A two-dimensional exciton moving across a magnetic field

An electron and a hole with mass ratio m_h/m_e = 1 have pseudomomentum K = 4 across a field B = 2, which puts their guiding centres K/B = 2 apart. In units with reduced mass and Coulomb coupling 1, their relative motion has H = ½p² + ½(x − 2)² + ½y² − 1/r. Enclose E, the lowest level with even parity under y → −y, in the 2D continuum.

Bounds, including intermediate ones, are rounded outwards (lower ones down, upper ones up), and each ε up to which W ≥ 0 is proved is rounded down. Gaps and percentages come from the printed numbers.

Expanded, H = H₀ − 1/r with H₀ = ½p² + ½r² − 2x + 2. Its normal modes have Ω = 1 along x; Ω = 1 along y. So its spectrum in the sector starts at E₀ = 1.

Dropping the harmonic terms leaves the Coulomb level n = 1/2, so E ≥ −2. Giving 0.47p² to the attraction puts its level n = 1/2 at −2/0.94. Then H₀ − 0.47p² starts at 1·√0.06 ≥ 0.244. Together, E ≥ −1.884. From above, the trial function e^(−λr) with n, abs(m) = 1/2, 0 has ⟨H⟩ = 0.5λ² − 2λ + 2 + 0.75/λ², and λ = 2.2 gives E ≤ 0.175.

To prove E ≥ ε, show that H − ε has no negative eigenvalue. For a share t of the kinetic energy, write H − ε = [t(p² + λ²)/2 − 1/r] + W. The bracket is diagonal in the Sturmians, which are Coulomb functions with the common exponent λ and ⟨1/r⟩ = 1. Its entries are tλn − 1, with n = radial nodes + |m| + ½, so only the first few are negative. If W ≥ 0, then W ≥ WP(PWP)⁻¹PW for any projector P (Aronszajn), and with P on a few Sturmians that leaves a finite matrix. For one function φ, with w = ⟨s, Wφ⟩ on each Sturmian s, the determinant changes sign, so that one negative eigenvalue is lifted, if ⟨φ, Wφ⟩ + Σw²/(tλn − 1) < 0. Sturmians left out of a table have w = 0.

Take t = 0.38, λ = 2.5 and ε = −0.42. Then H₀ − 0.19p² starts at 1·√0.62 ≥ 0.78740. That is at least ε + tλ²/2 = 0.7675, so W ≥ 0. For the single Sturmian φ with n, abs(m) = 1/2, 0,
  Wφ = [0.775/r − 0.705 + ½r² − 2x]φ.
The table has each operator's element between s and φ at λ = 1. By scaling, w is their sum with the weights −0.705/2.5 = −0.282, 0.5/2.5³ = 0.032 and −2/2.5² = −0.32, plus 0.775 for s = φ.
s (n, abs(m)) | overlap | r² | x | w | tλn − 1 | w²/(tλn − 1)
1/2, 0 | 1/2 | 3/4 | 0 | 0.6580 | −0.525 | −0.8247
3/2, 0 | −1/2 | −9/4 | 0 | 0.06900 | 0.425 | 0.01120
3/2, 1 | 0 | 0 | 3/4 | −0.2400 | 0.425 | 0.1355
5/2, 0 | 0 | 9/4 | 0 | 0.07200 | 1.375 | 0.0038
5/2, 1 | 0 | 0 | −√3/4 | 0.1386 | 1.375 | 0.01397
7/2, 0 | 0 | −3/4 | 0 | −0.02400 | 2.325 | 2.5e-4
The last column and ⟨φ, Wφ⟩ = 0.6580 add up to −0.0020 < 0. That lifts the bracket's only negative entry, so E ≥ −0.42.

A mixture φ = Σ c·s does better, at t = 0.44, λ = 2 and ε = −0.17. Then H₀ − 0.22p² starts at 1·√0.56 ≥ 0.74833. That covers ε + tλ²/2 = 0.71. With ⟨X⟩ for ⟨s, Xφ⟩ at λ = 2,
  w = ⟨s, Wφ⟩ = 1.12·n·c + 0.17⟨1⟩ + 0.5⟨r²⟩ − 2⟨x⟩.
s (n, abs(m)) | c | ⟨1⟩ | ⟨r²⟩ | ⟨x⟩ | w | tλn − 1 | w²/(tλn − 1)
1/2, 0 | 15 | 3.7500 | 1.4063 | 0.37500 | 8.9907 | −0.56 | −144.34
3/2, 0 | 0 | −3.75000 | −4.21875 | −1.12500 | −0.49688 | 0.32 | 0.772
3/2, 1 | 2 | 1.5000 | 1.8750 | 2.8125 | −1.0725 | 0.32 | 3.5946
5/2, 0 | 0 | 0 | 4.21875 | 1.12500 | −0.14063 | 1.2 | 0.0165
5/2, 1 | 0 | −0.86603 | −3.2476 | −1.6238 | 1.4766 | 1.2 | 1.8170
5/2, 2 | 0 | 0 | 0 | 1.0825 | −2.1650 | 1.2 | 3.9060
7/2, 0 | 0 | 0 | −1.40625 | −0.375000 | 0.046875 | 2.08 | 0.00106
7/2, 1 | 0 | 0 | 2.2964 | 0 | 1.1482 | 2.08 | 0.634
7/2, 2 | 0 | 0 | 0 | −0.48412 | 0.96824 | 2.08 | 0.451
9/2, 1 | 0 | 0 | −0.59293 | 0 | −0.29647 | 2.96 | 0.0297
Here Σ cw = 132.7 and the last column sums to −133.1. Their total is negative, so E ≥ −0.17.

Now P takes all Sturmians with n ≤ N. The upper bound is Rayleigh–Ritz's in the same shells, with its own λ, and both are checked in interval arithmetic.
N | functions | λ | t | lower | upper | gap/binding | seconds, given λ
1/2 | 1 | 2.5 | 0.38 | −0.42 | 0.18 | 0.55 | 0.01
3/2 | 3 | 2 | 0.44 | −0.141 | −0.043 | 0.089 | 0.01
5/2 | 6 | 1.7 | 0.54 | −0.114 | −0.085 | 0.026 | 0.01
9/2 | 15 | 2 | 0.428 | −0.10090 | −0.0988 | 0.0019 | 0.02
13/2 | 28 | 3 | 0.2186 | −0.100183 | −0.100040 | 1.3e-4 | 0.04
19/2 | 55 | 2.5 | 0.2998 | −0.1001315 | −0.1001287 | 2.5e-6 | 0.04
27/2 | 105 | 2.5 | 0.2998 | −0.100130318 | −0.100130232 | 7.8e-8 | 0.09
The binding energy obeys 1.100130232 ≤ E₀ − E ≤ 1.100130318, and relative gaps use its lower end. The earlier lower bounds fall short of the best upper one by 173% (free atom), 162% (shared kinetic energy), 29% (one-function projection) and 6.4% (mixture).

Perturbation theory from −2 adds 2.1875 at first order, and −0.03882 (|m| = 0) and −21/64 (|m| = 1) at second order. Its total, −0.1794, is below the best lower bound by 7.2% of the binding energy.

Keeping only the lowest angular momenta, at N = 13/2 and the same λ, with t searched afresh:
max abs(m) | its weight in ψ at N = 27/2 (uncertified) | lower | upper
0 | 0.8526 | −0.48 | 0.17
1 | 0.1258 | −0.134 | −0.053
2 | 0.0184 | −0.1035 | −0.0902
3 | 0.0028 | −0.10051 | −0.0982
4 | 4.0e-4 | −0.100208 | −0.09977

At N = 13/2 and λ = 3, a small t leaves more Sturmians with tλn < 1, and a large t makes W ≥ 0 fail sooner:
t | 1/(tλ) | W ≥ 0 is proved up to ε = | lower
0.02 | 16.7 | 0.899 | none found
0.05 | 6.67 | 0.749 | −0.121
0.1 | 3.33 | 0.498 | −0.1018
0.2186 | 1.52 | −0.100 | −0.100183
0.43 | 0.775 | −1.181 | −1.19

The best Ritz function's moments (uncertified), with the first trial's in brackets, are ⟨1/r⟩ ≈ 3.27 (4.40), ⟨x²⟩ ≈ 0.598 (0.155), ⟨y²⟩ ≈ 0.212 (0.155) and ⟨x⟩ ≈ 0.424 (0).

Other levels, bounded the same way:
sector | level | lower | upper | level − E ≥ | ≤
odd in y | 1 | 1.5080 | 1.5081 | 1.6081 | 1.6083

Varying K/B, which leaves E₀ the same:
K/B | binding at least | at most
0.2 | 2.8181 | 2.8182
1.2 | 2.1907 | 2.1908
2 | 1.1001 | 1.1002
2.6 | 0.4434 | 0.4435